Moment bounds for a ligand-bridged chain of ions of spin 1, 1/2 and 1, with a hole

The cluster has seven orbitals and eight electrons, with model parameters in eV:
- ions A and C: orbitals d₁ and d₂ at ε = −2.4; U = 4, J = 0.8
- ligands L and M: orbital p at ε = 0; no interaction
- ion B: orbital d₁ at ε = 0; U = 4
Each atom has Σ εᵢnᵢ + U Σ nᵢ↑nᵢ↓, plus Kanamori's (U − 5J/2)nᵢnⱼ − 2J Sᵢ·Sⱼ + J(c†ᵢ↑c†ᵢ↓cⱼ↓cⱼ↑ + h.c.) for each pair of its orbitals. The hopping −t Σσ (c†ᵢσ cⱼσ + h.c.) has t = 1.5 for A(d₁)–L(p), B(d₁)–L(p), B(d₁)–M(p) and C(d₁)–M(p).

E(S) is this finite model's lowest energy with total spin S, measured from −6.4 eV, the rounded minimum without hopping. Do high-degree operators on single atoms or bilinears between atoms give the better lower bound?

Bounds are rounded outwards (lower ones down, upper ones up). Gaps and percentages come from the printed numbers, and those marked ≤ are rounded up.

Writing n(s) for n electrons with spin s, the interacting atoms have these lowest energies at and near their fillings:
- A and C: 1(1/2) at −2.4; 2(0) at −1.6; 2(1) at −3.2; 3(1/2) at 0.8
- B: 0(0) at 0; 1(1/2) at 0; 2(0) at 4

Without hopping, a lowest state has 2(1) on A, 1(1/2) on L, 1(1/2) on B, 2(0) on M and 2(1) on C, at −3.2 − 3.2. With it, numerical eigenvectors give E(0) ≤ −4.8383, E(1) ≤ −4.8020, E(2) ≤ −4.7045 and E(3) ≤ −1.2787. For certified lower bounds we minimize ⟨H⟩ over symmetric moments that make ⟨X†Y⟩ positive semidefinite for X and Y in one list for the whole cluster, in a state annihilated by Σnᵢ − 8, by the total Sᶻ − S and S⁺, and by operators that lead to an impossible sector. The list always has 1, c, c† and the bilinears within each atom.

One route adds the bilinears between atoms, which gives the D, Q and G conditions. The other makes each interacting atom's density matrix positive, and adds the spin-½ parts of its cubic operators c†cc and quintic ones c†c†ccc, with adjoints, in which just one orbital, a hopping one, appears an odd number of times. For example, with A's orbitals numbered in order, the commutator of c₁↑ with that atom's energy is −2.4c₁↑ + 4n₁↓c₁↑ + 1.6n₂↑c₁↑ + 2.4n₂↓c₁↑ − 0.8S⁻₂c₁↓ + 0.8c†₁↓c₂↓c₂↑. Spin dressing adds Sᶻc↑ + S⁻c↓, with an ion's spin and another atom's hopping electron.

constraints | moments for each S | seconds | E(0) ≥ | E(1) ≥ | E(2) ≥ | gap/|E(0)|
atomic density matrices | 53, 98, 98 | 0.2 | −7.157 | −6.849 | −6.053 | 48%
those + cubic | 85, 162, 162 | 0.3 | −5.327 | −5.278 | −4.7811 | 10%
those + cubic + quintic | 131, 254, 254 | 0.4 | −5.325 | −5.270 | −4.7806 | 10%
DQG | 156, 367, 367 | 0.9 | −4.8837 | −4.8259 | −4.7046 | 0.94%
DQG + atomic density matrices | 159, 372, 372 | 1.4 | −4.8836 | −4.8259 | −4.7046 | 0.94%
both routes | 219, 492, 492 | 1.8 | −4.8784 | −4.8243 | −4.7046 | 0.83%
both + spin dressing | 320, 709, 709 | 2.8 | −4.8571 | −4.8181 | −4.7046 | 0.39%

For the singlet, which hopping takes down to −4.84 eV, the atomic route leaves 11 times the gap that DQG does. The trial states put the triplet 36.3 meV above the singlet, and the table proves at least 20.2 meV. These are some uncertified optimal moments for S = 0, each rounded on its own, where a hop is Σσ (c†c + h.c.).

mean of | first row | with cubic | DQG | last row | trial state, symmetrized
electrons in A(d₁) | 1.000 | 1.036 | 1.038 | 1.038 | 1.038
electrons in A(d₂) | 1.000 | 1.000 | 1.000 | 1.000 | 1.000
electrons in L(p) | 1.500 | 1.518 | 1.531 | 1.536 | 1.538
electrons in B(d₁) | 1.000 | 0.893 | 0.863 | 0.852 | 0.847
spin squared on A | 2.000 | 1.837 | 1.792 | 1.794 | 1.798
spin squared on B | 0.750 | 0.520 | 0.473 | 0.466 | 0.459
hop A(d₁)–L(p) | 1.298 | 1.026 | 0.900 | 0.883 | 0.870
hop L(p)–B(d₁) | 1.088 | 1.108 | 1.170 | 1.178 | 1.187
spin product of A and B | −0.359 | −0.251 | −0.071 | −0.065 | −0.065

Scaling every hopping changes the comparison as follows.

S | factor | E(S) ≤ | with cubic | gap | DQG | gap
0 | 0.25 | −0.9010 | −1.016 | 13% | −0.9062 | 0.58%
0 | 0.5 | −2.0409 | −2.318 | 14% | −2.0597 | 0.92%
0 | 2 | −11.7896 | −12.262 | 4.0% | −11.8479 | 0.49%
0 | 4 | −27.5081 | −27.831 | 1.2% | −27.5422 | 0.12%
1 | 0.25 | −0.9007 | −1.007 | 12% | −0.9045 | 0.42%
1 | 0.5 | −2.0374 | −2.293 | 13% | −2.0492 | 0.58%
1 | 2 | −11.7096 | −12.185 | 4.1% | −11.7280 | 0.16%
1 | 4 | −27.4716 | −27.719 | 0.90% | −27.4783 | 0.024%
2 | 0.25 | −0.90024 | −0.9263 | 2.9% | −0.90025 | ≤0.01%
2 | 0.5 | −2.03011 | −2.0882 | 2.9% | −2.03012 | ≤0.01%
2 | 2 | −10.79303 | −10.8553 | 0.58% | −10.79304 | ≤0.01%
2 | 4 | −23.78064 | −23.8209 | 0.17% | −23.78065 | ≤0.01%